Exactly solvable pieces for the spin-3/2 Heisenberg model on a bond-depleted body-centred cubic lattice, J = (1, 1/2, −3/4)

Spins 3/2 sit on an infinite body-centred cubic lattice with 1/4 of its bonds removed. Its 3D cell has four sites (A1, A2, B1, B2), and B2(0,0,−1) is B2 shifted by (0,0,−1) cells. Each cell's twelve bonds form three symmetry classes:
class 1, J₁ = 1: A1–B1, A1–B2(0,0,−1), A2–B1, A2–B2(0,1,0) (making chains)
class 2, J₂ = 1/2: A1–B1(0,−1,0), A1–B2, A2–B1(0,0,1), A2–B2 (making chains)
class 3, J₃ = −3/4: A1–B1(−1,0,0), A1–B2(−1,0,−1), A2–B1(1,0,0), A2–B2(1,1,0) (making chains)
H = Σ J Sᵢ·Sⱼ counts each bond once, with ħ = 1. Bound the ground-state energy per site, e.

Decimal bounds are rounded outwards (lower ones down, upper ones up). Gaps and percentages come from the printed numbers.

Let cₖ be the mean of ⟨S·S⟩ over class k. The classes have 1, 1 and 1 bonds per site, so e = c₁ + (1/2)c₂ − (3/4)c₃. An operator inequality on a small piece, averaged over its symmetry copies, constrains c₁, c₂ and c₃ in any state. Minimizing e under such constraints gives a lower bound. A piece's sites are numbered as listed, and a sum of spins shares its letter with its quantum number.

Single bonds allow −15/4 ≤ c₁, c₂, c₃ ≤ 9/4, so e ≥ −117/16, with the optimum c = (−15/4, −15/4, 9/4).

Stars.
(a) On the three-arm star {A1, B1, B2, B2(0,0,−1)}, K = S₂+S₃+S₄ and T = S₁+K give S₁·K = (1/2)T(T+1) − (1/2)K(K+1) − 15/8, with minimum −33/4 at (K, T) = (9/2, 3) (next −27/4 at (7/2, 2), then −21/4 at (5/2, 1)). Its bonds 1–2, 1–4 (class 1) and 1–3 (class 2) give 2c₁ + c₂ ≥ −33/4, which the last optimum's −45/4 violates.
By c₃ ≤ 9/4 and (a), e = (3/4)(−c₃) + (1/2)(2c₁ + c₂) ≥ −27/16 − 33/8 = −93/16, now at c = (−3, −9/4, 9/4).

Complete multipartite pieces.
(b) On the square {A1, A2, B1, B2} (opposite corners first), K = S₁+S₂, L = S₃+S₄ and T = K+L give K·L = (1/2)T(T+1) − (1/2)L(L+1) − (1/2)K(K+1), with minimum −12 at (K, L, T) = (3, 3, 0) (next −11 at (3, 3, 1)). Its bonds 1–3, 2–3 (class 1) and 1–4, 2–4 (class 2) give 2c₁ + 2c₂ ≥ −12, which the last optimum's −21/2 satisfies.
They gain nothing, as c = (−3, −9/4, 9/4) still satisfies all 4 inequalities kept for these pieces. The others aren't listed here.

Trial states give upper bounds.
Put B1 and B2 down and A1 and A2 up, reversing with each step along the first axis. Then 4 of 4, 4 of 4 and 0 of 4 bonds are antiparallel, so c = (−9/4, −9/4, 9/4) and e ≤ −81/16 = −5.0625.
On each antiparallel bond, with i up and j down, now apply exp(−2iθ SˣᵢSʸⱼ), and write s = sin θ, u = cos θ. These gates commute, and a partner of spin S shortens a site's mean spin by u^(2S). Summing 2S over a site's partners gives m = 12. With g = uᵐ⁻¹, a gated bond's ⟨S·S⟩ is multiplied by gᵢgⱼ + s(gᵢ + gⱼ), and any other's by u^(2S) for each partner that its ends don't share:
  c₁ = −(9/4)u²² − (9/2)su¹¹
  c₂ = −(9/4)u²² − (9/2)su¹¹
  c₃ = (9/4)u²⁴
At s = 0.06, c ≈ (−2.4272, −2.4272, 2.1547) and e ≤ −5.2568.

Each row keeps the pieces above it, except in the last column. Gaps run from the exact fractions above to the −5.2568 of the gated state, relative to its magnitude.
pieces added | inequalities kept for these pieces (the strongest for each left side) | e ≥ | gap | e ≥ from these and single bonds
single bonds | 6 | −7.3125 | 39% | −7.3125
stars | 16 | −5.8125 | 11% | −5.8125
complete multipartite pieces | 4 | −5.8125 | 11% | −6.5625
The last column also rests on:
  for complete multipartite pieces, e = (1/2)c₁ + (3/4)(−c₃) + (1/4)(2c₁ + 2c₂) ≥ −15/8 − 27/16 − 3 = −105/16
Of the inequalities kept in all rows together, 18 aren't printed above, as no bound in the table needs them.

So −5.8125 ≤ e ≤ −5.2568. The gated state leaves slack 0.0953 in c₃ ≤ 9/4 and 0.9684 in (a). Multiplied by 3/4 and 1/2, that is 13% and 87% of the gap of 0.5557. With e ≤ −5.2568, the inequalities above force c₁ ≤ −1.694; c₂ ≤ 0.362; c₃ ≥ 1.509.